Gap of a valence-bond solid of spins 3/2 and 1

An infinite chain repeats the sites A, B, C, of spins 3/2, 1, 3/2. H = Σhᵢ has P(5/2) on AB, P(5/2) on BC and P(2) + 3P(3) on CA, where P(J) projects two neighbours on total spin J. Bound the bulk gap Δ.

All bounds are rounded outwards (lower ones down, upper ones up). The percentage width comes from the printed bounds, as does the percentage after “at least”, which is rounded down.

The ground state Ω has n = 1, 1, 2 spin-½ singlets on AB, BC, CA, which caps J at 3/2, 3/2, 1, and is unique by the AKLT argument. With x = Sᵢ·Sᵢ₊₁:
AB, BC: J = 1/2, 3/2, 5/2 has x = −5/2, −1, 3/2, so h = (2x + 5)(x + 1)/20
CA: J = 0, 1, 2, 3 has x = −15/4, −11/4, −3/4, 9/4, so h = −(4x + 15)(4x + 11)(4x − 27)/2880

Upper bounds. The single mode ΣuᵢSᵢᶻΩ is orthogonal to Ω. Sᵢᶻ raises a bond's total spin J by at most 1, so the bond costs K|uᵢ − uᵢ₊₁|², with K the product of the top J's probability, the mean squared matrix element and the first penalty. Correlations are ⟨SᵢᶻSⱼᶻ⟩ = (Sᵢ+1)(Sⱼ+1)/3 times −n/(n+2) for each bond between.
bond | J: probability | squared element | K | −n/(n+2)
AB | 1/2: 4/9, 3/2: 5/9 | 3/2 → 5/2: 3/10 | 1/6 | −1/3
BC | 1/2: 4/9, 3/2: 5/9 | 3/2 → 5/2: 3/10 | 1/6 | −1/3
CA | 0: 3/8, 1: 5/8 | 1 → 2: 2/3 | 5/12 | −1/2
For uᵢ = (−1)ⁱ a cell has energy 3 and squared norm 512/51, so Δ ≤ 153/512. Multiplying uᵢ by 1, 2, 1 on A, B, C changes these to 14/3 and 818/51, so Δ ≤ 119/409. Optimizing a plane wave that alters Ω's matrix-product tensors on 1, 2, 3, 4 sites (9, 30, 108, 336 parameters, 0.4 s) gives Δ ≤ 0.29092, 0.2667, 0.26583, 0.26575 at a phase per cell of π. On 3 sites, waves with Sᶻ = 0, 1, 2 give 0.26583, 0.26583, 0.651.

On three sites the penalized spins of the two bonds overlap by 6j symbols. The lowest sectors of h₁ + h₂ with several states in which both bonds can be penalized:
sites | total spin | bond spins | overlaps | least nonzero level
ABC | 1 | 5/2 × 5/2 | [[1/10]] | 9/10
ABC | 2 | 5/2 × 5/2 | [[3/10]] | 7/10
ABC | 3 | 5/2 × 5/2 | [[3/5]] | 2/5
BCA | 1 | 5/2 × 2 | [[√5/10]] | 20E² − 40E + 19 = 0, E = (10 − √5)/10
BCA | 2 | 5/2 × 2,3 | [[√35/10,√2/10]] | 100E³ − 500E² + 659E − 189 = 0, E = 0.3968
BCA | 3 | 5/2 × 2,3 | [[2√5/5,√5/5]] | 5E² − 25E + 28 = 0, E = (25 − √65)/10
CAB has the same least levels as BCA.
Over all sectors, listed or not, the nonzero levels are at least 2/5 on ABC; 0.3967 on BCA and CAB. As H² ≥ Σ(hᵢ + hᵢ₊₁)² − Σhᵢ², and h² is at most its largest weight times h, H² ≥ γH holds with γ, set by CA, equal to 0.3967 + 0.3967 − 3, which is not positive.

Lower bounds. Let εₘ be the least nonzero level of m consecutive terms with open ends. Terms more than 1 apart commute, so their products are ≥ 0, and ‖h‖ ≤ 3. Squaring the block and adding its translates, as Knabe did, then gives Δ ≥ (mεₘ − 3)/(m − 1), which no length below makes positive. More flexibly, a semidefinite program makes Σᵢⱼhᵢhⱼ/(m − |i − j|) − γΣhᵢ/m + Y⊗1 − 1⊗Y ≥ 0 on the block, where Y acts on the excited states of m − 1 terms, within each total spin. Over all translates Y cancels and only distant products are missing, so H² ≥ γH and Δ ≥ γ.
m | largest matrix | εₘ ≥ | its total spin and sites | unknowns in Y | γ | seconds
2 | 3 | 0.3967 | 2, BCA | 4 | fails (≈ −0.21) | 0.02
3 | 9 | 0.3399 | 2, BCAB | 36 | 0.195 | 0.1
4 | 30 | 0.3183 | 5/2, ABCAB | 336 | 0.2622 | 0.2
5 | 81 | 0.3107 | 2, BCABCA | 3247 | 0.26502 | 10
6 | 276 | 0.2945 | 2, BCABCAB | – | not run | 0.6

What mattered at m = 4. Each version of that inequality is limited by a worst block state (uncertified), whose products at distance 0, 1, … add up to about the best γ, in units of its energy. With Y = 0 it has 16, 34, 34, 16% of its energy on successive terms (averaged over degenerate states), whereas Y forces equal shares, on average over where the block starts.
version | % of its energy in the leading parts of h | products by distance | γ
Y = 0 | CA(2): 37, AB(5/2): 31, BC(5/2): 31, the rest: 1 | 1.006, −0.966, 0.086, 0.001 | 0.126
no products beyond distance 1 | CA(2): 34, AB(5/2): 33, BC(5/2): 33, the rest: <1 | 1.0088, −0.9436 | 0.0652
full | CA(2): 36, AB(5/2): 32, BC(5/2): 32, the rest: <1 | 1.005, −0.828, 0.083, 0.002 | 0.2622

So 0.26502 ≤ Δ ≤ 0.26575, a width of 0.27% of the upper bound. The bound from the best explicit u above is too high by at least 9.4%.